Band minimum with anisotropic spin–orbit coupling, in a square lattice with plane group p4gm

A spin-½ particle in the infinite plane has H = p² + 0.3 p₁σy − 0.15 p₂σx + V, where p₁ and p₂ are the components of −i∇ along ∇x and across it (on the side of ∇y), and

V = −1.5 C₁ + 1.5 C₂ − 0.8 C₃
C₁ = cos 2x + cos 2y
C₂ = sin 2x sin y − sin x sin 2y
C₃ = cos 3x cos y + cos x cos 3y

Lengths are in units of a/2π and energies of (2πħ/a)²/2m, for a square of side a. Reciprocal vectors G = (h, j) have integer entries, and |G|² = h² + j². Bound its least energy E₁ over all Bloch vectors.

Bounds are rounded outwards (lower ones down, upper ones up), and squared distances are rounded up. Percentages come from the printed numbers.

Term by term V ≥ −(1.5×2 + 1.5×2 + 0.8×2) = −7.6, and subdividing the cell proves V ≥ v = −4.61. First bound E₀, the least energy of p² + V, whose eigenfunction is positive and so fully symmetric.

function | t = p² | mean square
f₁ = 1 | 0 | 1
f₂ = cos x cos y | 2 | 1/4
f₃ = cos 2x + cos 2y | 4 | 1
f₄ = sin 2x sin y − sin x sin 2y | 5 | 1/2
f₅ = cos 2x cos 2y | 8 | 1/4
f₆ = cos 3x cos y + cos x cos 3y | 10 | 1/2
f₇ = sin 3x sin 2y − sin 2x sin 3y | 13 | 1/2
f₈ = cos 4x + cos 4y | 16 | 1
f₉ = sin 4x sin y − sin x sin 4y | 17 | 1/2
f₁₀ = cos 3x cos 3y | 18 | 1/4
f₁₁ = cos 5x cos y + cos x cos 5y | 26 | 1/2

C₁f₁ = f₃
C₂f₁ = f₄
C₃f₁ = f₆
Vf₁ = −1.5 f₃ + 1.5 f₄ − 0.8 f₆
C₁f₃ = f₁ + 2 f₅ + (1/2) f₈
C₂f₃ = −(1/2) f₄ − (1/2) f₇ + (1/2) f₉
C₃f₃ = f₂ + (1/2) f₆ + f₁₀ + (1/2) f₁₁
Vf₃ = −1.5 f₁ − 0.8 f₂ − 0.75 f₄ − 3 f₅ − 0.4 f₆ − 0.75 f₇ − 0.75 f₈ + 0.75 f₉ − 0.8 f₁₀ − 0.4 f₁₁

Orthogonal to f₁ and f₃, p² + V ≥ t + v ≥ 2 − 4.61 = −2.61. So E = −2.641 is a lower bound if the Schur complement of p² + V − E on f₁ and f₃ is nonnegative. Each other function lowers that by at most the product of its couplings over t + v − E, which leaves [[a, b], [b, c]], with
a = 2.641 − 1.125/3.031 − 0.32/8.031 ≥ 2.2299
c = 6.641 − 0.16/0.031 − 0.28125/3.031 − 2.25/6.031 − 0.08/8.031 − 0.28125/11.031 − 0.5625/14.031 − 0.28125/15.031 − 0.16/16.031 − 0.08/24.031 ≥ 0.9062
|b| = |−1.5 + 0.5625/3.031 − 0.16/8.031| ≤ 1.3344
As a > 0 and ac ≥ b², E₀ ≥ −2.641. From above, f₁ + u f₃ has energy (−3 u + 4 u²)/(1 + u²), and u = 0.33 gives E₀ ≤ −0.499. More functions give −0.73402 ≤ E₀ ≤ −0.73401.

Without V the least energy is min [p² − 0.3 |p|] = −0.0225, so E₁ ≥ −4.6325. Multiplying the minimizing spinor plane wave by that eigenfunction gives E₁ ≤ E₀ − 0.0225 ≤ −0.7565. Completing squares, H = (p₁ + 0.15σy)² + (p₂ − 0.075σx)² − 0.028125 + V. A gauge field, even a matrix one, can't bring the kinetic energy below that of the spinor's modulus, so this diamagnetic inequality gives E₁ ≥ E₀ − 0.028125 ≥ −0.7622. Or give a share s of p² to the spin terms and the rest to V, and add the two parts' least energies. These rows include the best of s = 0.1, 0.2, …, 0.9:

s | spin part ≥ | lattice part ≥ | E₁ ≥
0.2 | −0.1125 | −0.9037 | −1.0162
0.4 | −0.0563 | −1.1894 | −1.2457

V's symmetries that keep the two axes, with the spin turned to match, and time reversal leave 1/4 of the zone, a quadrilateral with corners Γ = (0, 0), X = (1/2, 0), X′ = (0, 1/2) and M = (1/2, 1/2). Keep 354 spinor waves, and use H ≥ p² − 0.3 |p| − 4.61 on the rest, with |p| ≥ |G| − max |k|, in a Schur complement at energy 0.5, to get a lower matrix. Cut the domain into cells, and let μ be the lower matrix's least eigenvalue at k, which is at most the lowest band there. For any point c, μ − |k − c|² is concave in k, so its least value at the corners bounds the whole cell. With rounded entries, eight triangles give E₁ ≥ −0.7621:

corners | μ there | c | squared distance to c | least difference
Γ, (0, 1/4), (1/4, 1/4) | −0.7421, −0.7245, −0.7136 | (0.1, 0.1) | 0.0200, 0.0325, 0.0450 | −0.7621
Γ, (1/8, 0), (1/8, 1/8) | −0.7421, −0.7577, −0.7498 | (0.12, 0.03) | 0.0153, 0.0010, 0.0091 | −0.7589
(0, 1/4), X′, (1/4, 1/4) | −0.7245, −0.6259, −0.7136 | (0.1, 0.25) | 0.0100, 0.0725, 0.0225 | −0.7361
(1/8, 0), (1/4, 0), (1/8, 1/8) | −0.7577, −0.7510, −0.7498 | (0.16, 0.03) | 0.0022, 0.0090, 0.0103 | −0.7601
(1/8, 1/8), (1/4, 0), (1/4, 1/4) | −0.7498, −0.7510, −0.7136 | (0.19, 0.06) | 0.0085, 0.0072, 0.0397 | −0.7583
(1/4, 0), X, (1/4, 1/4) | −0.7510, −0.6739, −0.7136 | (0.25, 0.05) | 0.0025, 0.0650, 0.0400 | −0.7536
(1/4, 1/4), X′, M | −0.7136, −0.6259, −0.5399 | (0.21, 0.29) | 0.0032, 0.0882, 0.1282 | −0.7168
(1/4, 1/4), X, M | −0.7136, −0.6739, −0.5399 | (0.34, 0.16) | 0.0162, 0.0512, 0.1412 | −0.7298

Ritz's value at about (0.148, 0), found by the bisection below, gives E₁ ≤ −0.758094. The slack is the distance to the best upper bound, as a share of E₀ − E₁ ≈ 0.0241. Now bisect the worst cell repeatedly, each half keeping its parent's bound if that is better. Here the corner values and distances aren't rounded.

method | E₁ ≥ | slack | time
diamagnetic | −0.7622 | 17% | –
sharing, s = 0.2 | −1.0162 | 1071% | –
two triangles | −0.7886 | 127% | 0.3 s
eight triangles | −0.7607 | 11% | 2.1 s
30 triangles | −0.758099 | 0.021% | 8.4 s

So −0.758099 ≤ E₁ ≤ −0.758094. At Γ the band is at least −0.7421, so the minimum isn't there. The spin terms gain between 1.06 and 1.08 times what they do without V. At other couplings:

spin–orbit terms times | E₀ − E₁ | without V | a near-best k
0.5 | [0.0060, 0.0061] | 0.0056 | (0.08, 0)
1 | [0.0240, 0.0241] | 0.0225 | (0.15, 0)
1.5 | [0.0541, 0.0542] | 0.0506 | (0.22, 0)